Freezing one spin at a time: a lower bound for a 2×5 ladder in the attractive Hubbard model

The 10 sites have one orbital each, and the 13 bonds are 1–2–3–4–5, 6–7–8–9–10, 1–6, 2–7, 3–8, 4–9 and 5–10. The Hamiltonian is H = −t Σ hᵢⱼ + U Σ nᵢ↑nᵢ↓, where hᵢⱼ = Σσ (c†ᵢσ cⱼσ + h.c.) hops along a bond. Here t = 1 and U = −4, so energies are in units of t.

We bound E₀, the lowest energy of this finite lattice model with eight electrons, from below using only 10×10 matrices.

Bounds are rounded outwards (lower ones down, upper ones up), unless marked “about”. Gaps and percentages come from the printed numbers.

The one-electron levels are ±2.732, ±2, ±1, ±0.732 and 0 (twice), so eight free electrons close a shell below a gap of 0.732. Minimizing the one-body part and the interaction separately gives about −28.93. From above, the best determinant found gives −20.877 and a Lanczos vector of spin 0 over 44,100 determinants gives E₀ ≤ −22.171, a correlation energy of 1.294.

Every multiplet has a state with four electrons of each spin. Write H = H↑ + H↓, where H↑ has the up spins' one-body terms and half of the interaction. The down electrons don't move in H↑ (a Falicov–Kimball model), so its minimum is found by freezing them on four sites, lowering those by 2, and filling the lowest four levels. H↓ has the same minimum. There are 210 patterns, in 60 symmetry classes, and all were bounded in interval arithmetic in <0.01 s. These are the lowest eight and the highest two. A bond is cut if just one of its ends holds a frozen electron.

frozen on | equivalent patterns | bonds cut | moving electrons there | energy ≥
{2, 5, 6, 8} | 4 | 10 | 3.08 | −11.4097
{2, 4, 6, 8} | 4 | 11 | 3.15 | −11.4011
{2, 5, 6, 9} | 2 | 10 | 3.12 | −11.3508
{1, 3, 5, 7} | 4 | 10 | 3.10 | −11.3438
{1, 5, 7, 9} | 2 | 10 | 3.20 | −11.2500
{3, 5, 6, 8} | 2 | 8 | 2.95 | −11.2078
{1, 3, 4, 7} | 4 | 9 | 3.00 | −11.2030
{1, 3, 5, 8} | 2 | 8 | 2.96 | −11.1921
{1, 4, 6, 9} | 2 | 6 | 2.48 | −10.5708
{1, 5, 6, 10} | 1 | 4 | 2.52 | −10.5374

With {2, 5, 6, 8} frozen, the filled levels are −3.759, −3.004, −2.492 and −2.155, and the next is −0.618. Before rounding, the filled levels add up to the table's first energy, so E₀ ≥ 2×(−11.4097) = −22.8194. That closes 90% of the distance from −28.93 to the upper bound and leaves 50% of the correlation energy.

Nothing yet makes the frozen and the moving electrons share one density, as the two spins do at Sᶻ = 0 in any multiplet. Adding Σ wᵢ(nᵢ↑ − nᵢ↓) to H↑ and subtracting it from H↓ leaves H unchanged, and keeps the halves mirror images. A moving electron now pays wᵢ and a frozen one −wᵢ. The table gives mean densities per spin and site for the pattern above, each rounded on its own, and tuned values of w, with w₁ = 0.

equivalent sites | frozen | moving | trial state | w
1, 5, 6, 10 | 1/2 | 0.45 | 0.39 | 0
2, 4, 7, 9 | 1/4 | 0.32 | 0.37 | 0
3, 8 | 1/2 | 0.45 | 0.49 | −0.14

lowest patterns now | bonds cut | filled levels' sum ≥ | Σw over the pattern | energy ≥
{2, 4, 6, 8} | 11 | −11.5392 | −0.14 | −11.3992
{2, 5, 6, 8} | 10 | −11.5385 | −0.14 | −11.3985
{2, 5, 6, 9} | 10 | −11.3981 | 0 | −11.3981
{1, 3, 5, 7} | 10 | −11.4764 | −0.14 | −11.3364
{1, 5, 7, 9} | 10 | −11.2866 | 0 | −11.2866
{1, 3, 4, 7} | 9 | −11.3385 | −0.14 | −11.1985

So E₀ ≥ 2×(−11.3992) = −22.7984, and the gap shrinks by 3%, to 48% of the correlation energy. For other U and electron numbers N the same steps give:

U | N | a lowest pattern at w = 0 | bonds cut | E₀ ≥ | with tuned w | E₀ ≤ (determinant)
0.5 | 8 | {2, 5, 6, 9} | 10 | −12.233 | −12.172 | −12.117
2 | 8 | {2, 5, 6, 9} | 10 | −10.634 | −10.448 | −9.694
4 | 8 | {1, 4, 5, 6} | 5 | −9.220 | −9.030 | −7.242
8 | 8 | {1, 4, 5, 6} | 5 | −8.101 | −7.781 | −5.125
16 | 8 | {1, 5, 6, 10} | 4 | −7.437 | −7.058 | −4.732
−4 | 2 | {3} | 3 | −6.744 | −6.629 | −6.012
−4 | 4 | {4, 7} | 6 | −12.933 | −12.650 | −11.381
−4 | 6 | {2, 4, 8} | 9 | −17.970 | −17.905 | −16.196
−4 | 10 | {1, 3, 5, 7, 9} | 13 | −27.598 | −27.598 | −25.562
−4 | 12 | {2, 3, 5, 6, 7, 9} | 10 | −30.820 | −30.799 | −28.877
−4 | 14 | {1, 2, 4, 5, 6, 8, 10} | 9 | −33.970 | −33.905 | −32.196